Quantum Max Cut on a graph with 7 vertices and 16 edges

On 7 qubits, hᵢⱼ = (1 − SWAPᵢⱼ)/2 projects on a singlet. Bound the top eigenvalue λ of Σ hᵢⱼ over the 16 edges 1–2, 1–7, 2–3, 2–4, 2–5, 2–6, 3–4, 3–5, 3–6, 3–7, 4–5, 4–6, 4–7, 5–6, 5–7, 6–7.

Bounds are rounded outwards (lower ones down, upper ones up). Percentages come from the printed bounds, and the share of λ that the matching achieves is rounded down.

Any state's score bounds λ from below. A maximum cut, {1,4,5,6} | {2,3,7}, misses 2–3, 3–7, 4–5, 4–6, 5–6, and scores 11/2 as a product state. Singlets on the matching 2–6, 3–5, 4–7 leave 1/4 on the other edges, and score 3 + 13/4 = 6.25.

From above, a star of d edges has Σh ≤ (d+1)/2, so the positive parts of 2⟨h⟩ − 1 form a fractional matching. Its dual, yᵢ + yⱼ ≥ 1 with y = 1/2 on every vertex, gives λ ≤ (16 + 3.5)/2 = 9.75.

Squares of Hermitian operators are nonnegative, and expand by h² = h and {hᵢⱼ, hᵢₖ} = (hᵢⱼ + hᵢₖ − hⱼₖ)/2. Images are under the 48 symmetries generated by (5 6), (4 5), (3 4) and (2 7).
  (3 − 2(h₁₂ + h₁₇))² = 9 − 6(h₁₂ + h₁₇) − 2h₂₇, weight 29
  (7 − 2h₁₂ − 3(h₂₃ + h₂₄ + h₂₅ + h₂₆))² = 49 − 12h₁₂ − 16.5(h₂₃ + h₂₄ + h₂₅ + h₂₆) − 3(h₁₃ + h₁₄ + h₁₅ + h₁₆) − 4.5(h₃₄ + h₃₅ + h₃₆ + h₄₅ + h₄₆ + h₅₆), weight 7, 2 images
  (9 − 4(h₂₃ + h₃₇) − 5(h₃₄ + h₃₅ + h₃₆))² = 81 − 18(h₂₃ + h₃₇) − 20(h₃₄ + h₃₅ + h₃₆) − 10(h₂₄ + h₂₅ + h₂₆ + h₄₇ + h₅₇ + h₆₇) − 8h₂₇ − 12.5(h₄₅ + h₄₆ + h₅₆), weight 3, 4 images
The weighted sum is ≥ 0, with constant 29×9 + 2×7×49 + 4×3×81 = 1919. Dropping non-edges, each coefficient of −h should reach 258:
  1–2, 1–7: 29×6 + 7×12 = 258
  8 edges like 2–3: 7×16.5 + 3×18 + 3×3×10 = 259.5
  3–4, 3–5, 3–6, 4–5, 4–6, 5–6: 2×7×4.5 + 2×3×20 + 2×3×12.5 = 258
So λ ≤ 1919/258 < 7.4380.

Diagonalization certifies 6.99999 ≤ λ ≤ 7.00001. Measured from the lower end, the stars are 39% off and these squares 6.3%. At level k of a hierarchy, a semidefinite program finds the best sum of squares of degree-k polynomials in Paulis or swaps:
  Pauli level 1 (5 moments): λ ≤ 8.5001, 21% off
  swap level 1 (14 moments): λ ≤ 7.1251, 1.8% off
  Pauli level 2 (14 moments): λ ≤ 7.1251, 1.8% off
  swap level 2 (21 moments, 0.1 s): λ ≤ 7.00001, <0.001% off

Uncertified ⟨h⟩ at swap level 1 (in brackets, one of several top eigenstates, symmetrized), for one edge of each symmetry class: 0.75 (0.67) on 1–2, 0.38 (0.46) on 2–3, 0.44 (0.33) on 3–4. The relaxation puts 7.875 on the 21 pairs within {1…7}, where a total spin ≥ 1/2 allows (7 − 1)(7 + 3)/8 = 7.5. That constraint alone gives 7.00001, closing over 99% of the gap. Summed before rounding, the relaxation puts 4.125 on 2–3, 2–4, 2–5, 2–6, 3–4, 3–5, 3–6, 4–5, 4–6, 5–6, whose top eigenvalue is ≈ 4.000. That constraint with its symmetry images gives 7.0917, closing 27% of the gap.

Total spin 7/2 scores 0. For each lower total spin S, the top eigenvalue, and its bound from swap level 1 with ⟨hS²⟩ = S(S+1)⟨h⟩ imposed:
  S = 5/2, irrep [6,1], dimension 7 − 1 = 6: 3.5; bound 3.501
  S = 3/2, irrep [5,2], dimension 21 − 7 = 14: 6; bound 6.001
  S = 1/2, irrep [4,3], dimension 35 − 21 = 14: 7; bound 7.001
Only S = 1/2 has a bound reaching λ.

By the printed squares alone, the matching achieves 6.25/7.4380 ≥ 84.0% of λ.